# Selected configuration interaction with a rigorous bound on everything left out: 5 electrons in 4 orbitals of the radical [C]1=CS1

The radical C₂HS (SMILES [C]1=CS1, with its heavy atoms numbered from the left). Bond lengths in Å: C1–C2 1.33; C2–S 1.74; C1–S 1.84. We keep 5 electrons in 4 localized ROHF/def2-SVP orbitals of the doublet, and freeze the other 24. Filled in the mean field: 1 = π(C1–C2–S), 2 = sp(C1). Half filled: 3 = π*(C2–S). Empty: 4 = π*(C1–C2). The exchange integrals (pq|pq) listed below are rounded up, to keep the repulsion positive.

H = Σ h_pq E_pq + ½ Σ (pq|rs) (E_pq E_rs − δ_qr E_ps), where E_pq = a†_p↑ a_q↑ + a†_p↓ a_q↓. It is defined by these rounded integrals, in units of 10 millihartree, with h_pq = h_qp and (pq|rs) = (qp|rs) = (rs|pq). Any others are zero.
h11 = −183, h22 = −200, h33 = −150, h44 = −165, h13 = −9, h14 = −15, h34 = −10
(11|11) = 40, (11|22) = 32, (11|33) = 35, (11|44) = 40, (22|22) = 62, (22|33) = 26, (22|44) = 47, (33|33) = 39, (33|44) = 31, (44|44) = 51
(12|12) = 2, (13|13) = 9, (14|14) = 9, (23|23) = 1, (24|24) = 7, (34|34) = 5
(11|13) = 3, (11|14) = −2, (11|34) = −1, (22|13) = 6, (22|14) = 10, (22|34) = 7, (33|13) = −4, (33|14) = −1, (33|34) = −1, (44|13) = 9, (44|14) = 3, (44|34) = 2
(12|23) = 1, (12|24) = 3, (13|14) = −1, (13|34) = −1, (14|34) = 6, (23|24) = 2

Proved bounds are rounded outwards, and the gaps between them come from the printed numbers. Means, estimates and other approximate numbers below are rounded one at a time, so a list of them can miss its exact total in the last digit, and one that shows as zero may just be small.

Let E be the lowest energy of 5 electrons with total spin 1/2. Diagonalizing H among a few configurations gives an upper bound, and second-order perturbation theory estimates what the others add. The aim is to turn that estimate into a lower bound, without using any matrix element between two of the others. Write n1 = E_11, T12 = E_12 + E_21 and so on.

## A cheap bound that depends only on the occupations

Let δn = n − (2, 2, 1, 0), and let X_pq be δn_p for p = q and T_pq for p < q. Let W = ½ Σ (pq|rs) X_pq X_rs, summed over p ≤ q and r ≤ s. Then H − W is a one-electron operator, which is h plus the mean field's Hartree potential, less its Hartree energy and the self-interaction ½ Σ (pr|rq) E_pq:
H − W = −601.5 − 34 δn1 − 22 δn2 − 16 δn3 + 4 δn4 + 2 T13 − 1.5 T14
Completing the square on each T in W leaves a screened repulsion between the δn alone. Rounded, with its diagonal lowered until an exact Cholesky factorization shows that W − W′ is a sum of squares, it is
W′ = 18.5 δn1² + 22 δn2² + 18 δn3² + 19.5 δn4² + 32 δn1 δn2 + 36 δn1 δn3 + 38 δn1 δn4 + 31 δn2 δn3 + 36 δn2 δn4 + 36 δn3 δn4
Squaring a_p ± a_q and its adjoint shows that ±T_pq is at most n_p + n_q, at most 4 − n_p − n_q, and so at most 2. Bound each T in H − W by the first of these if the mean field puts fewer than two electrons in p and q, by the second if it puts more, and otherwise by 2. Then H ≥ M, where
M = −606.5 − 32 δn1 − 22 δn2 − 14 δn3 + 4 δn4 + W′

From here on, write the occupations in a row, and measure energies from that of the mean-field determinant 2210, which is −578. M is −28.5 there, so it is a poor bound by itself. But it is positive for most occupations, and only four of the 16 ways to occupy the orbitals with this spin have M ≤ 0:
2210: −28.5, 2201: −9, 2120: −11.5, 1220: −10

## Completing the square on the coupling

Let P project on some chosen occupations, with all their spin couplings, and Q on the rest. Take an energy L below the M of all the rest, and let D = Q (M − L) Q and C = Q H P. Then
H − L = (D + C)† D⁻¹ (D + C) + Q (H − M) Q + [P (H − L) P − C† D⁻¹ C].
The first two terms are nonnegative, so E ≥ L whenever the small matrix in brackets is. That matrix is second-order perturbation theory, with M in its denominators in place of the true energies. In each round below, the matrix in brackets was checked to be positive in exact arithmetic, and the upper bound, which is the lowest eigenvalue of PHP rounded up, was checked too. We stop if the two bounds differ by less than 1 millihartree plus 12% of the upper bound's size. Start with P as the occupations just listed.

## Round 1

P has four states. The upper bound is −0.08, and the highest L that works is −4.56. The lowest eigenvector x of the matrix in brackets has its main weights of about 0.94 on 2210 and 0.06 on 2201.
For the main occupations outside P, the table shows the length v of the part of Hx that has them, the mean energy H̄ of that part, and how much it lowers the energy of x in perturbation theory and in the bound. The table has up to ten of them, those for which its last column is largest.

| occupations | v | H̄ | M | v²/(H̄ − L) | v²/(M − L) |
| --- | --- | --- | --- | --- | --- |
| 2021 | 2.18 | 76.0 | 33 | 0.06 | 0.13 |
| 2012 | 7.28 | 83.0 | 45.5 | 0.61 | 1.06 |
| 1211 | 5.32 | 45.6 | 7.5 | 0.56 | 2.35 |
| 1202 | 5.10 | 85.0 | 28 | 0.29 | 0.80 |
| 1022 | 0.01 | 101.0 | 62 | 0.00 | 0.00 |
| 0221 | 1.19 | 60.0 | 25 | 0.02 | 0.05 |
| 0212 | 8.49 | 93.0 | 43.5 | 0.74 | 1.50 |

Summed over everything outside P, with unrounded values, the energy of x is lowered by about 2.28 in perturbation theory and by 5.88 in the bound.
In the table, the difference is largest for 2012, 1211, 1202 and 0212, so move those into P.

## Round 2

P has nine states. The upper bound is −2.17, and the highest L that works is −2.45. The lowest eigenvector x of the matrix in brackets has its main weights of about 0.97 on 2210.

Summed over everything outside P, with unrounded values, the energy of x is lowered by about 0.13 in perturbation theory and by 0.29 in the bound.
The two bounds are now close, so stop here.

## Result

So −580.45 ≤ E ≤ −580.17 is proved for this Hamiltonian. The window is 0.28 wide (about 2.8 millihartree), against the 2.17 by which the upper bound lies below the mean-field determinant. Diagonalizing in floating point gives E ≈ −580.31, which isn't part of the proof.

# The same method for three C–H σ bonds of the molecule B=NC

The molecule CH₄BN (SMILES B=NC). Bond lengths in Å: C–H5, C–H6, C–H7 1.09. We keep 6 electrons in 6 delocalized RHF/cc-pVDZ orbitals, named by their main parts, and freeze the other 16. Filled in the mean field: 1 = σ(C–H7) + σ(C–H5) + σ(C–H6), 2 = σ(C–H7) − σ(C–H5) − σ(C–H6), 3 = σ(C–H5) − σ(C–H6). Empty: 4 = σ*(C–H5) + σ*(C–H6) + σ*(C–H7), 5 = σ*(C–H5) − σ*(C–H6), 6 = σ*(C–H5) + σ*(C–H6) − σ*(C–H7). The exchange integrals (pq|pq) listed below are rounded up, to keep the repulsion positive.

H = Σ h_pq E_pq + ½ Σ (pq|rs) (E_pq E_rs − δ_qr E_ps), where E_pq = a†_p↑ a_q↑ + a†_p↓ a_q↓. It is defined by these rounded integrals, in millihartree, with h_pq = h_qp and (pq|rs) = (qp|rs) = (rs|pq). Any others are zero.
h11 = −3222, h22 = −2819, h33 = −2819, h44 = −2088, h55 = −2118, h66 = −2118, h14 = −413, h16 = 3, h24 = 2, h25 = 1, h26 = 314, h35 = −315, h36 = 1
(11|11) = 564, (11|22) = 506, (11|33) = 506, (11|44) = 511, (11|55) = 502, (11|66) = 502, (22|22) = 528, (22|33) = 442, (22|44) = 464, (22|55) = 455, (22|66) = 518, (33|33) = 528, (33|44) = 465, (33|55) = 517, (33|66) = 454, (44|44) = 492, (44|55) = 474, (44|66) = 473, (55|55) = 545, (55|66) = 476, (66|66) = 546
(12|12) = 121, (13|13) = 121, (14|14) = 97, (15|15) = 45, (16|16) = 45, (23|23) = 43, (24|24) = 49, (25|25) = 34, (26|26) = 114, (34|34) = 50, (35|35) = 114, (36|36) = 34, (45|45) = 89, (46|46) = 88, (56|56) = 35
(11|14) = 105, (11|16) = −1, (11|26) = −61, (11|35) = 61, (22|12) = 53, (22|14) = 64, (22|16) = 21, (22|24) = −28, (22|26) = −37, (22|35) = 70, (22|46) = −44, (33|12) = −53, (33|14) = 64, (33|16) = −22, (33|24) = 27, (33|26) = −70, (33|35) = 37, (33|46) = 45, (44|12) = −1, (44|14) = 85, (44|16) = −1, (44|26) = −42, (44|35) = 41, (44|46) = 1, (55|12) = −30, (55|14) = 74, (55|16) = −28, (55|24) = 30, (55|26) = −83, (55|35) = 61, (55|46) = 31, (66|12) = 31, (66|14) = 74, (66|16) = 27, (66|24) = −32, (66|26) = −60, (66|35) = 83, (66|46) = −32
(12|24) = −26, (12|26) = 45, (12|35) = 45, (12|46) = −93, (13|23) = −53, (13|25) = 45, (13|34) = −26, (13|36) = −45, (13|45) = 93, (13|56) = 30, (14|24) = −1, (14|26) = −70, (14|35) = 70, (15|23) = 22, (15|25) = −10, (15|34) = 40, (15|36) = 10, (15|45) = −10, (15|56) = −27, (16|24) = −40, (16|26) = 11, (16|35) = 10, (16|46) = −10, (23|25) = −16, (23|34) = 28, (23|36) = 16, (23|45) = −45, (23|56) = −31, (24|26) = −24, (24|35) = −24, (24|46) = 31, (25|34) = −24, (25|36) = −29, (25|45) = 43, (25|56) = 11, (26|35) = −51, (26|46) = −43, (34|36) = 24, (34|45) = −32, (34|56) = −31, (35|46) = −42, (36|45) = −43, (36|56) = −10, (45|56) = 31

Let E be the lowest energy of 6 electrons with total spin 0.

## A cheap bound that depends only on the occupations

Let δn = n − (2, 2, 2, 0, 0, 0), and let X_pq be δn_p for p = q and T_pq for p < q. Let W = ½ Σ (pq|rs) X_pq X_rs, summed over p ≤ q and r ≤ s. Then H − W is a one-electron operator, which is h plus the mean field's Hartree potential, less its Hartree energy and the self-interaction ½ Σ (pr|rq) E_pq:
H − W = −11436 − 566.5 δn1 − 311.5 δn2 − 312 δn3 + 359.5 δn4 + 399 δn5 + 399 δn6 − 6 T14 − 0.5 T16 + T25 − 2.5 T26 + T35 + T36 + 2 T46
Completing the square on each T in W leaves a screened repulsion between the δn alone. Rounded, with its diagonal lowered until an exact Cholesky factorization shows that W − W′ is a sum of squares, it is
W′ = 221 δn1² + 222 δn2² + 221.5 δn3² + 202 δn4² + 223 δn5² + 223 δn6² + 441 δn1 δn2 + 439 δn1 δn3 + 410 δn1 δn4 + 429 δn1 δn5 + 431 δn1 δn6 + 438 δn2 δn3 + 414 δn2 δn4 + 434 δn2 δn5 + 433 δn2 δn6 + 412 δn3 δn4 + 432 δn3 δn5 + 434 δn3 δn6 + 419 δn4 δn5 + 421 δn4 δn6 + 440 δn5 δn6
Squaring a_p ± a_q and its adjoint shows that ±T_pq is at most n_p + n_q, at most 4 − n_p − n_q, and so at most 2. Bound each T in H − W by the first of these if the mean field puts fewer than two electrons in p and q, by the second if it puts more, and otherwise by 2. Then H ≥ M, where
M = −11460 − 566.5 δn1 − 311.5 δn2 − 312 δn3 + 357.5 δn4 + 399 δn5 + 397 δn6 + W′

From here on, write the occupations in a row, and measure energies from that of the mean-field determinant 222000, which is −10854. M is −606 there, so it is a poor bound by itself. But it is positive for most occupations, and only one of the 141 ways to occupy the orbitals with this spin has M ≤ 0:
222000: −606

## Completing the square on the coupling

In each round below, the matrix in brackets was checked to be positive in exact arithmetic, and the upper bound, which is the lowest eigenvalue of PHP rounded up, was checked too. Start with P as the occupations just listed.

## Round 1

P has one state. The upper bound is 0.0, and the highest L that works is −85.1. The lowest eigenvector x of the matrix in brackets has its main weights of about 1.00 on 222000.

| occupations | v | H̄ | M | v²/(H̄ − L) | v²/(M − L) |
| --- | --- | --- | --- | --- | --- |
| 220200 | 50.0 | 1570 | 779 | 1.5 | 2.9 |
| 220020 | 114.0 | 1625 | 866 | 7.6 | 13.7 |
| 211110 | 48.0 | 1622 | 807.5 | 1.3 | 2.6 |
| 211011 | 88.6 | 1725 | 848 | 4.3 | 8.4 |
| 202200 | 49.0 | 1572 | 772 | 1.4 | 2.8 |
| 202002 | 114.0 | 1622 | 859 | 7.6 | 13.8 |
| 121110 | 121.7 | 2073 | 1071.5 | 6.9 | 12.8 |
| 112101 | 121.7 | 2071 | 1068.5 | 6.9 | 12.8 |
| 022200 | 97.0 | 2150 | 1294 | 4.2 | 6.8 |
| 022002 | 45.0 | 2218 | 1373 | 0.9 | 1.4 |

Summed over everything outside P, with unrounded values, the energy of x is lowered by about 46.6 in perturbation theory and by 85.1 in the bound.
In the table, the difference is largest for 220200, 220020, 211110, 211011, 202200, 202002, 121110, 112101 and 022200, so move those into P.

## Round 2

P has 14 states. The upper bound is −44.4, and the highest L that works is −53.6. The lowest eigenvector x of the matrix in brackets has its main weights of about 0.97 on 222000.

| occupations | v | H̄ | M | v²/(H̄ − L) | v²/(M − L) |
| --- | --- | --- | --- | --- | --- |
| 220101 | 34.7 | 1686 | 812.5 | 0.7 | 1.4 |
| 220002 | 27.8 | 1718 | 854 | 0.4 | 0.9 |
| 202101 | 35.2 | 1639 | 811.5 | 0.7 | 1.4 |
| 202020 | 30.1 | 1713 | 859 | 0.5 | 1.0 |
| 121011 | 21.0 | 1982 | 1110 | 0.2 | 0.4 |
| 112020 | 15.2 | 2046 | 1120 | 0.1 | 0.2 |
| 110121 | 23.1 | 3615 | 2594.5 | 0.1 | 0.2 |
| 101112 | 23.3 | 3614 | 2590.5 | 0.1 | 0.2 |
| 022020 | 42.9 | 2217 | 1385 | 0.8 | 1.3 |
| 022002 | 42.7 | 2218 | 1373 | 0.8 | 1.3 |

Summed over everything outside P, with unrounded values, the energy of x is lowered by about 5.3 in perturbation theory and by 9.2 in the bound.
In the table, the difference is largest for 220101, 220002, 202101, 202020, 121011, 022020 and 022002, so move those into P.

## Round 3

P has 22 states. The upper bound is −48.7, and the highest L that works is −50.8. The lowest eigenvector x of the matrix in brackets has its main weights of about 0.97 on 222000.

Summed over everything outside P, with unrounded values, the energy of x is lowered by about 1.4 in perturbation theory and by 2.1 in the bound.
The two bounds are now close, so stop here.

## Result

So −10904.8 ≤ E ≤ −10902.7 is proved for this Hamiltonian. The window is 2.1 millihartree wide, against the 48.7 by which the upper bound lies below the mean-field determinant. Diagonalizing in floating point gives E ≈ −10904.1, which isn't part of the proof.

# The same method for 6 electrons in 6 orbitals of oxirene with its C2–H5 bond stretched to 1.20 Å

Oxirene (C₂H₂O, SMILES C1=CO1, with its heavy atoms numbered from the left), with its C2–H5 bond stretched from 1.06 to 1.20 Å. It lies in the xy plane. Bond lengths in Å: C1–C2 1.27; C2–O 1.47; C1–O 1.46. We keep 6 electrons in 6 localized RHF/def2-SVP orbitals, and freeze the other 16. Filled in the mean field: 1 = σ(C2–H5), 2 = sp(C1) − sp(C2) − p(O), 3 = πz(C1–C2). Empty: 4 = σ*(C2–H5), 5 = πz*(C1–C2), 6 = σ*(C2–O). The exchange integrals (pq|pq) listed below are rounded up, to keep the repulsion positive.

H = Σ h_pq E_pq + ½ Σ (pq|rs) (E_pq E_rs − δ_qr E_ps), where E_pq = a†_p↑ a_q↑ + a†_p↓ a_q↓. It is defined by these rounded integrals, in millihartree, with h_pq = h_qp and (pq|rs) = (qp|rs) = (rs|pq). Any others are zero.
h11 = −2674, h22 = −2457, h33 = −2307, h44 = −1871, h55 = −2060, h66 = −2149, h12 = 90, h14 = −286, h16 = −37, h24 = 3, h26 = 125, h35 = 220, h46 = −44
(11|11) = 668, (11|22) = 293, (11|33) = 362, (11|44) = 626, (11|55) = 394, (11|66) = 425, (22|22) = 625, (22|33) = 350, (22|44) = 288, (22|55) = 359, (22|66) = 542, (33|33) = 477, (33|44) = 349, (33|55) = 480, (33|66) = 416, (44|44) = 645, (44|55) = 378, (44|66) = 415, (55|55) = 508, (55|66) = 432, (66|66) = 643
(12|12) = 8, (13|13) = 20, (14|14) = 156, (15|15) = 32, (16|16) = 30, (23|23) = 6, (24|24) = 12, (25|25) = 10, (26|26) = 84, (34|34) = 12, (35|35) = 142, (36|36) = 16, (45|45) = 21, (46|46) = 24, (56|56) = 19
(11|12) = 11, (11|14) = 27, (11|16) = −18, (11|24) = −32, (11|26) = −67, (11|35) = −122, (11|46) = −9, (22|12) = −19, (22|14) = 54, (22|16) = 34, (22|24) = 36, (22|26) = 77, (22|46) = 16, (33|12) = −9, (33|14) = 83, (33|16) = −1, (33|24) = 4, (33|26) = −43, (33|35) = 1, (33|46) = −17, (44|12) = 13, (44|14) = −11, (44|16) = −16, (44|24) = −34, (44|26) = −63, (44|35) = −115, (44|46) = −10, (55|12) = −10, (55|14) = 95, (55|16) = 2, (55|24) = 1, (55|26) = −51, (55|35) = −1, (55|46) = −14, (66|12) = −19, (66|14) = 109, (66|16) = 25, (66|24) = 14, (66|26) = 3, (66|35) = −85, (66|46) = 1
(12|14) = −16, (12|16) = −13, (12|26) = 5, (12|35) = 1, (12|46) = −8, (13|15) = −24, (13|23) = −3, (13|25) = 4, (13|34) = 13, (13|36) = 6, (13|45) = −17, (13|56) = −7, (14|16) = 2, (14|24) = 12, (14|26) = −24, (14|35) = −39, (14|46) = −12, (15|23) = 3, (15|25) = −7, (15|34) = −16, (15|36) = −9, (15|45) = 23, (15|56) = 11, (16|24) = −4, (16|26) = 2, (16|46) = 22, (23|34) = −2, (23|36) = −6, (23|45) = 3, (23|56) = 6, (24|26) = 18, (24|35) = 12, (24|46) = −6, (25|34) = 3, (25|36) = 7, (25|45) = −5, (25|56) = −10, (26|35) = 28, (26|46) = 7, (34|36) = 4, (34|45) = −15, (34|56) = −5, (35|46) = 1, (36|45) = −7, (36|56) = −16, (45|56) = 8

Let E be the lowest energy of 6 electrons with total spin 0.

## A cheap bound that depends only on the occupations

Let δn = n − (2, 2, 2, 0, 0, 0), and let X_pq be δn_p for p = q and T_pq for p < q. Let W = ½ Σ (pq|rs) X_pq X_rs, summed over p ≤ q and r ≤ s. Then H − W is a one-electron operator, which is h plus the mean field's Hartree potential, less its Hartree energy and the self-interaction ½ Σ (pr|rq) E_pq:
H − W = −9648 − 485 δn1 − 293.5 δn2 − 265.5 δn3 + 220 δn4 + 40 δn5 + 209 δn6 + 58 T12 + 5 T14 − 15.5 T16 + 26 T24 + 36.5 T26 + 5.5 T35 − 75.5 T46
Completing the square on each T in W leaves a screened repulsion between the δn alone. Rounded, with its diagonal lowered until an exact Cholesky factorization shows that W − W′ is a sum of squares, it is
W′ = 233.5 δn1² + 210.5 δn2² + 201.5 δn3² + 231 δn4² + 200.5 δn5² + 241.5 δn6² + 400 δn1 δn2 + 347 δn1 δn3 + 445 δn1 δn4 + 358 δn1 δn5 + 402 δn1 δn6 + 346 δn2 δn3 + 405 δn2 δn4 + 357 δn2 δn5 + 420 δn2 δn6 + 350 δn3 δn4 + 397 δn3 δn5 + 367 δn3 δn6 + 368 δn4 δn5 + 411 δn4 δn6 + 375 δn5 δn6
Squaring a_p ± a_q and its adjoint shows that ±T_pq is at most n_p + n_q, at most 4 − n_p − n_q, and so at most 2. Bound each T in H − W by the first of these if the mean field puts fewer than two electrons in p and q, by the second if it puts more, and otherwise by 2. Then H ≥ M, where
M = −9825 − 427 δn1 − 235.5 δn2 − 265.5 δn3 + 144.5 δn4 + 40 δn5 + 133.5 δn6 + W′

From here on, write the occupations in a row, and measure energies from that of the mean-field determinant 222000, which is −9154. M is −671 there, so it is a poor bound by itself. But it is positive for most occupations, and only twelve of the 141 ways to occupy the orbitals with this spin have M ≤ 0:
222000: −671, 221100: −178.5, 221010: −360.5, 221001: −196, 220020: −40, 212100: −254.5, 212010: −341.5, 212001: −270, 211020: −38, 122100: −80, 122010: −128, 122001: −37.5

## Completing the square on the coupling

In each round below, the matrix in brackets was checked to be positive in exact arithmetic, and the upper bound, which is the lowest eigenvalue of PHP rounded up, was checked too. Start with P as the occupations just listed.

## Round 1

P has twelve states. The upper bound is −29.3, and the highest L that works is −128.4. The lowest eigenvector x of the matrix in brackets has its main weights of about 0.96 on 222000 and 0.02 on 220020.

| occupations | v | H̄ | M | v²/(H̄ − L) | v²/(M − L) |
| --- | --- | --- | --- | --- | --- |
| 211110 | 26.5 | 1227 | 63 | 0.5 | 3.7 |
| 211011 | 54.7 | 1103 | 37.5 | 2.4 | 18.0 |
| 202200 | 18.2 | 2212 | 235 | 0.1 | 0.9 |
| 202101 | 34.8 | 1582 | 153.5 | 0.7 | 4.3 |
| 202002 | 93.5 | 1362 | 195 | 5.9 | 27.0 |
| 121110 | 60.8 | 1201 | 237.5 | 2.8 | 10.1 |
| 112200 | 21.3 | 1520 | 348.5 | 0.3 | 1.0 |
| 112101 | 51.6 | 1548 | 325 | 1.6 | 5.9 |
| 022200 | 153.0 | 1519 | 550 | 14.2 | 34.5 |
| 022020 | 27.2 | 1556 | 567 | 0.4 | 1.1 |

Summed over everything outside P, with unrounded values, the energy of x is lowered by about 30.6 in perturbation theory and by 111.0 in the bound.
In the table, the difference is largest for 211011, 202002, 121110, 112101 and 022200, so move those into P.

## Round 2

P has 20 states. The upper bound is −54.1, and the highest L that works is −77.3. The lowest eigenvector x of the matrix in brackets has its main weights of about 0.93 on 222000 and 0.04 on 220020.

| occupations | v | H̄ | M | v²/(H̄ − L) | v²/(M − L) |
| --- | --- | --- | --- | --- | --- |
| 211110 | 35.0 | 1239 | 63 | 0.9 | 8.7 |
| 202200 | 19.5 | 2212 | 235 | 0.2 | 1.2 |
| 202101 | 54.9 | 1582 | 153.5 | 1.8 | 13.1 |
| 201012 | 24.2 | 1835 | 499.5 | 0.3 | 1.0 |
| 200022 | 31.4 | 2049 | 814 | 0.5 | 1.1 |
| 121011 | 19.9 | 1077 | 270 | 0.3 | 1.1 |
| 112200 | 35.8 | 1520 | 348.5 | 0.8 | 3.0 |
| 022020 | 25.5 | 1556 | 567 | 0.4 | 1.0 |
| 022002 | 24.8 | 2093 | 742 | 0.3 | 0.8 |
| 020220 | 46.2 | 2170 | 1209 | 0.9 | 1.7 |

Summed over everything outside P, with unrounded values, the energy of x is lowered by about 7.7 in perturbation theory and by 36.2 in the bound.
In the table, the difference is largest for 211110 and 202101, so move those into P.

## Round 3

P has 23 states. The upper bound is −55.0, and the highest L that works is −66.4. The lowest eigenvector x of the matrix in brackets has its main weights of about 0.94 on 222000 and 0.04 on 220020.

| occupations | v | H̄ | M | v²/(H̄ − L) | v²/(M − L) |
| --- | --- | --- | --- | --- | --- |
| 202200 | 16.0 | 2212 | 235 | 0.1 | 0.8 |
| 202020 | 7.8 | 1281 | 96 | 0.0 | 0.4 |
| 201012 | 18.3 | 1835 | 499.5 | 0.2 | 0.6 |
| 200022 | 28.6 | 2049 | 814 | 0.4 | 0.9 |
| 121011 | 20.6 | 1067 | 270 | 0.4 | 1.3 |
| 112200 | 28.6 | 1520 | 348.5 | 0.5 | 2.0 |
| 112020 | 10.3 | 1073 | 287.5 | 0.1 | 0.3 |
| 022020 | 25.9 | 1556 | 567 | 0.4 | 1.1 |
| 022002 | 25.8 | 2093 | 742 | 0.3 | 0.8 |
| 020220 | 48.8 | 2170 | 1209 | 1.1 | 1.9 |

Summed over everything outside P, with unrounded values, the energy of x is lowered by about 4.4 in perturbation theory and by 12.3 in the bound.
In the table, the difference is largest for 202200, 202020, 201012, 200022, 121011, 112200, 022020, 022002 and 020220, so move those into P.

## Round 4

P has 33 states. The upper bound is −58.0, and the highest L that works is −60.5. The lowest eigenvector x of the matrix in brackets has its main weights of about 0.94 on 222000 and 0.04 on 220020.

Summed over everything outside P, with unrounded values, the energy of x is lowered by about 1.0 in perturbation theory and by 2.6 in the bound.
The two bounds are now close, so stop here.

## Result

So −9214.5 ≤ E ≤ −9212.0 is proved for this Hamiltonian. The window is 2.5 millihartree wide, against the 58 by which the upper bound lies below the mean-field determinant. Diagonalizing in floating point gives E ≈ −9213.0, which isn't part of the proof.